The lowest [3,1]S° level of four electrons on a many-valley donor of charge 5, from its neighbours in Z

In an isotropic effective-mass model, four electrons with spin and valley labels are bound to a fixed charge Z = 5. In the continuum and in effective hartree, H = Σᵢ(pᵢ²/2 − 5/rᵢ) + Σᵢ<ⱼ 1/rᵢⱼ. The sector [3,1]S° has an orbital function of Young symmetry [3,1] (three electrons can share an orbital, but not four), L = 0 and odd parity, with multiplets at E₁ ≤ E₂ ≤ …. Separate calculations give lower bounds on E₁ for two other values of the attracting charge Z, and for each a trial state with kinetic energy at most T, ⟨Σ1/rᵢ⟩ at least A and repulsion at most B:
Z | E₁ ≥ | T | A | B
4 | −9.8980 | 9.8920 | 5.4930 | 2.1884
6 | −24.1054 | 24.1031 | 8.7169 | 4.0960
What do these prove about E₁ at Z = 5, with no new integrals?

Bounds are rounded outwards (lower ones down, upper ones up), with square roots rounded up and E₁/Z² down. Gaps come from the printed bounds.

E₁ is a minimum over states, so each row gives an upper bound T − 5A + B. Shrinking all lengths by s makes that s²T − s(5A − B), whose least value is −(5A − B)²/(4T).
From Z = 4: 5A − B = 25.2766, so E₁ ≤ −15.3846 as it stands, and E₁ ≤ −16.1470 at s ≈ 1.2776.
From Z = 6: 5A − B = 39.4885, so E₁ ≤ −15.3854 as it stands, and E₁ ≤ −16.1736 at s ≈ 0.8192.

Without repulsion the sector begins with 1s2p²3p at −20.1389, so E₁ ≥ −(29/36)Z² ≥ −20.1389. Gaps below are measured from −16.1736, relative to the 3.9653 between these two.

1. In lengths 1/Z, H/Z² has a unit attracting charge and a positive repulsion of strength 1/Z. So E₁/Z² can only rise as Z falls, and E₁ ≥ (5/6)² × (−24.1054) ≥ −16.7399, a gap of 14%.
2. A minimum of linear functions of Z is concave, and lies above its chords. As 5 = (1/2)·4 + (1/2)·6, E₁ ≥ (1/2)(−9.8980) + (1/2)(−24.1054) ≥ −17.0017, a gap of 21%. Even −(29/36)Z² alone would lose (29/36) × 1 × 1 = 0.806 to this chord, against the 0.828 lost here.
3. Likewise E₁/Z² is concave in 1/Z. As 1/5 = (2/5)/4 + (3/5)/6, E₁ ≥ 25[(2/5)(−0.6186250) + (3/5)(−0.6695945)] ≥ −16.2302, a gap of 1.4%.
4. By the dilation above, √(−E₁) is a maximum of the linear functions (ZA − B)/(2√T), so it's convex in Z. Then √(−E₁) ≤ (1/2) × 3.146109 + (1/2) × 4.909726, and E₁ ≥ −16.2242, a gap of 1.3%.
5. Its slope never exceeds the limit √(29/36), so Z = 4 alone gives √(−E₁) ≤ 3.146109 + 1 × 0.897528, and E₁ ≥ −16.3511, a gap of 4.5%.

Thus −16.2242 ≤ E₁ ≤ −16.1736, by step 4. Uncertified, an interpolation of separate variational energies at Z = 4, 6, 10 and 18 gives E₁ ≈ −16.1917, and step 4 with those energies as inputs gives −16.2193. So of the gap of 0.0506, about 0.0181 is in the borrowed trial state, 0.0276 in the chord and 0.0049 in the given lower bounds.